Exactly solvable pieces for the spin-1 Heisenberg model on a bond-depleted body-centred cubic lattice, J = (1, 1, 1, 1)

Spins 1 sit on an infinite body-centred cubic lattice with 1/8 of its bonds removed. Its 3D cell has two sites (A1, A2), and A2(1,1,0) is A2 shifted by (1,1,0) cells. Each cell's seven bonds form four symmetry classes:
class 1, J₁ = 1: A1–A2(1,1,0) (making dimers)
class 2, J₂ = 1: A1–A2(0,0,−1) (making dimers)
class 3, J₃ = 1: A1–A1(1,0,0), A1–A1(0,1,0), A2–A2(1,0,0), A2–A2(0,1,0) (making sheets)
class 4, J₄ = 1: A1–A2 (making dimers)
H = Σ J Sᵢ·Sⱼ counts each bond once, with ħ = 1. Bound the ground-state energy per site, e.

Decimal bounds are rounded outwards (lower ones down, upper ones up). Gaps and percentages come from the printed numbers.

Let cₖ be the mean of ⟨S·S⟩ over class k. The classes have 1/2, 1/2, 2 and 1/2 bonds per site, so e = (1/2)c₁ + (1/2)c₂ + 2c₃ + (1/2)c₄. An operator inequality on a small piece, averaged over its symmetry copies, constrains c₁, c₂, c₃ and c₄ in any state. Minimizing e under such constraints gives a lower bound. A piece's sites are numbered as listed, and a sum of spins shares its letter with its quantum number.

Single bonds allow −2 ≤ c₁, c₂, c₃, c₄ ≤ 1, so e ≥ −7, with the optimum c = (−2, −2, −2, −2).

Stars.
(a) On the seven-arm star {A1, A2, A1(1,0,0), A1(−1,0,0), A1(0,1,0), A1(0,−1,0), A2(0,0,−1), A2(1,1,0)}, K = S₂+…+S₈ and T = S₁+K give S₁·K = (1/2)T(T+1) − (1/2)K(K+1) − 1, with minimum −8 at (K, T) = (7, 6) (next −7 at (6, 5), then −6 at (5, 4)). Its bonds 1–8 (class 1), 1–7 (class 2), 1–3, 1–4, 1–5, 1–6 (class 3) and 1–2 (class 4) give c₁ + c₂ + 4c₃ + c₄ ≥ −8, which the last optimum's −14 violates.
By (a), e = (1/2)(c₁ + c₂ + 4c₃ + c₄) ≥ −4, now at c = (−1, −1, −5/4, −1).

Complete multipartite pieces.
(b) On the square {A1, A2(1,0,−1), A1(1,0,0), A2(0,0,−1)} (opposite corners first), K = S₁+S₂, L = S₃+S₄ and T = K+L give K·L = (1/2)T(T+1) − (1/2)L(L+1) − (1/2)K(K+1), with minimum −6 at (K, L, T) = (2, 2, 0) (next −5 at (2, 2, 1)). Its bonds 1–4, 2–3 (class 2) and 1–3, 2–4 (class 3) give 2c₂ + 2c₃ ≥ −6, which the last optimum's −9/2 satisfies.
They gain nothing, as c = (−1, −1, −5/4, −1) still satisfies all 8 inequalities kept for these pieces. The others aren't listed here.

Trial states give upper bounds.
Put A2 down and A1 up, reversing with each step along the first or second axis. Then 1 of 1, 1 of 1, 4 of 4 and 1 of 1 bonds are antiparallel, so c = (−1, −1, −1, −1) and e ≤ −7/2 = −3.5.
On each antiparallel bond, with i up and j down, now apply exp(−2iθ SˣᵢSʸⱼ), and write s = sin θ, u = cos θ. These gates commute, and a partner of spin S shortens a site's mean spin by u^(2S). Summing 2S over a site's partners gives m = 14. With g = uᵐ⁻¹, a gated bond's ⟨S·S⟩ is multiplied by gᵢgⱼ + s(gᵢ + gⱼ):
  c₁ = −u²⁶ − 2su¹³
  c₂ = −u²⁶ − 2su¹³
  c₃ = −u²⁶ − 2su¹³
  c₄ = −u²⁶ − 2su¹³
At s = 0.07, c ≈ (−1.07374, −1.07374, −1.07374, −1.07374) and e ≤ −3.7580.

Each row keeps the pieces above it, except in the last column. Gaps run from the exact fractions above to the −3.7580 of the gated state, relative to its magnitude.
pieces added | inequalities kept for these pieces (the strongest for each left side) | e ≥ | gap | e ≥ from these and single bonds
single bonds | 8 | −7.0000 | 86% | −7.0000
stars | 28 | −4.0000 | 6.4% | −4.0000
complete multipartite pieces | 8 | −4.0000 | 6.4% | −4.7500
The last column also rests on:
  c₁ + 4c₃ + c₄ ≥ −8, from equal weights on the complete bipartite graph of 2 + 3 sites {A1, A1(1,1,0), A1(1,0,0), A1(0,1,0), A2(1,1,0)}
  2c₁ + 4c₃ + 2c₄ ≥ −10, from equal weights on the complete bipartite graph of 2 + 4 sites {A1, A2(1,0,0), A2, A1(1,0,0), A1(0,−1,0), A2(1,1,0)}
  for complete multipartite pieces, e = (1/4)(2c₂ + 2c₃) + (1/4)(c₁ + 4c₃ + c₄) + (1/8)(2c₁ + 4c₃ + 2c₄) ≥ −3/2 − 2 − 5/4 = −19/4
Of the inequalities kept in all rows together, 32 aren't printed above, as no bound in the table needs them.

So −4.0000 ≤ e ≤ −3.7580. With e ≤ −3.7580, single bonds and the lettered inequalities force c₃ ≤ −0.379.

Varying J₄ alone also uses:
  c₁ + c₂ + 4c₃ ≥ −7, from equal weights on the six-arm star {A1, A1(1,0,0), A1(−1,0,0), A1(0,1,0), A1(0,−1,0), A2(0,0,−1), A2(1,1,0)}
The bound is then a broken line:
J₄ | optimal c | e ≥
0 to 1 | (−1, −1, −5/4, −1) | −7/2 − (1/2)J₄
1 to 2 | (−1, −1, −1, −2) | −3 − J₄